A trapped atom with Weyl spin–orbit coupling

A spin-½ particle in three continuum dimensions has H = ½p² + ½r² + 0.75σ·p − 0.2σ·L, with Pauli matrices σ and ħ = m = 1. Enclose E, the third level of total angular momentum J = 5/2.

Bounds, including intermediate ones, are rounded outwards (lower ones down, upper ones up). Relative gaps and percentages come from the printed numbers.

The oscillator states (n, ℓ) in this sector have ℓ = 2 or 3, and energy 2n + ℓ + 3/2. On them σ·L = 2 and −4. The term in σ·p joins (n, 2) to (n, 3), with the squared element 0.5625(n + 7/2), and (n, 3) to (n + 1, 2), with 0.5625(n + 1). The sector is a chain with energies aᵢ and bonds bᵢ from i to i + 1:
i | n, ℓ | aᵢ | bᵢ²
0 | 0, 2 | 3.1 | 63/32
1 | 0, 3 | 5.3 | 0.5625
2 | 1, 2 | 5.1 | 81/32
3 | 1, 3 | 7.3 | 1.125
4 | 2, 2 | 7.1 | 99/32
5 | 2, 3 | 9.3 | 1.6875
6 | 3, 2 | 9.1 | 3.65625
7 | 3, 3 | 11.3 | 2.25
8 | 4, 2 | 11.1 | 4.21875
9 | 4, 3 | 13.3 | 2.8125
10 | 5, 2 | 13.1 | 4.78125
11 | 5, 3 | 15.3 | 3.375

Cutting the chain gives upper bounds. For lower bounds, Cauchy–Schwarz trades each bond b of the tail for shifts −w and −b²/w of its two sites. If the tail then stays above ε, there are at most as many levels below ε as negative pivots dᵢ = aᵢ − ε − bᵢ²/dᵢ₊₁.

Keep 5 sites, with w alternating between 1.1 and 0.73 from b₄ on. Site 5 becomes 9.3 − 0.73 − (99/32)/1.1 ≥ 5.75, and site 6 becomes 9.1 − 1.1 − 1.6875/0.73 ≥ 5.68. Every two sites these rise by 1.5 and 1.2. At ε = 5.63:
  d₄ = 1.47 − 1.1 ≈ 0.370
  d₃ = 1.67 − 1.125/0.370 ≈ −1.3705
  d₂ = −0.53 + (81/32)/1.3705 ≈ 1.317
  d₁ = −0.33 − 0.5625/1.317 ≈ −0.7571
  d₀ = −2.53 + (63/32)/0.7571 ≈ 0.070
With two negative pivots, E ≥ 5.63. The plain cut at ε = 6.03 has
  d₄ = 1.07
  d₃ = 1.27 − 1.125/1.07 ≈ 0.219
  d₂ = −0.93 − (81/32)/0.219 ≈ −12.5
  d₁ = −0.73 + 0.5625/12.5 ≈ −0.685
  d₀ = −2.93 + (63/32)/0.685 ≈ −0.056
With three negative pivots, E ≤ 6.03.

Keep 10 sites, with w alternating between 0.41 and 0.52 from b₉ on. Site 10 becomes 13.1 − 0.52 − 2.8125/0.41 ≥ 5.720243, and site 11 becomes 15.3 − 0.41 − 4.78125/0.52 ≥ 5.695288. Every two sites these rise by 0.63 and 0.92. At ε = 5.677065:
  d₉ = 7.622935 − 0.41 ≈ 7.212935
  d₈ = 5.422935 − 4.21875/7.212935 ≈ 4.838048265
  d₇ = 5.622935 − 2.25/4.838048265 ≈ 5.1578714296
  d₆ = 3.422935 − 3.65625/5.1578714296 ≈ 2.71406700088
  d₅ = 3.622935 − 1.6875/2.71406700088 ≈ 3.00117437307
  d₄ = 1.422935 − (99/32)/3.00117437307 ≈ 0.39208853278
  d₃ = 1.622935 − 1.125/0.39208853278 ≈ −1.2463149422
  d₂ = −0.577065 + (81/32)/1.2463149422 ≈ 1.45392244
  d₁ = −0.377065 − 0.5625/1.45392244 ≈ −0.76394946
  d₀ = −2.577065 + (63/32)/0.76394946 ≈ 0.0000034
With two negative pivots, E ≥ 5.677065. The plain cut at ε = 5.677081 has
  d₉ = 7.622919
  d₈ = 5.422919 − 4.21875/7.622919 ≈ 4.86948927
  d₇ = 5.622919 − 2.25/4.86948927 ≈ 5.160858222
  d₆ = 3.422919 − 3.65625/5.160858222 ≈ 2.7144612508
  d₅ = 3.622919 − 1.6875/2.7144612508 ≈ 3.00124867794
  d₄ = 1.422919 − (99/32)/3.00124867794 ≈ 0.39209805446
  d₃ = 1.622919 − 1.125/0.39209805446 ≈ −1.246261266
  d₂ = −0.577081 + (81/32)/1.246261266 ≈ 1.45399392
  d₁ = −0.377081 − 0.5625/1.45399392 ≈ −0.76394644
  d₀ = −2.577081 + (63/32)/0.76394644 ≈ −0.0000024
With three negative pivots, E ≤ 5.677081.

In exact arithmetic, with gaps relative to the oscillator energy 1:
sites | first w | lower | upper | relative gap | seconds
3 | 1.6 | 4.5 | 6.4 | 1.9 | 0.04
4 | 1.5 | 5.14 | 6.13 | 0.99 | 0.03
5 | 1.1 | 5.63 | 6.03 | 0.40 | 0.04
6 | 0.63 | 5.675 | 5.767 | 0.092 | 0.04
8 | 0.47 | 5.6770 | 5.6793 | 0.0023 | 0.04
10 | 0.41 | 5.677065 | 5.677081 | 1.6e-5 | 0.04
12 | 0.38 | 5.677065264 | 5.677065314 | 5.0e-8 | 0.04

The eigenstate's weights on sites 0 to 9 are about 0.0453, 0.1527, 0.0407, 0.0662, 0.4847, 0.1665, 0.0381, 0.0052, 5.0e-4 and 4.1e-5 (uncertified). Second-order perturbation theory from site 1 gives 5.3 + (63/32)/2.2 + 0.5625/0.2 ≈ 9.007, which is above the best upper bound by 333% of 1.

The lowest level at four values of J:
J | without σ·p | lower | upper
1/2 | 1.5 | 0.98787 | 0.98788
3/2 | 2.3 | 1.65633 | 1.65634
5/2 | 3.1 | 2.36498 | 2.36499
7/2 | 3.9 | 3.09605 | 3.09606
Of these, J = 1/2 is the lowest.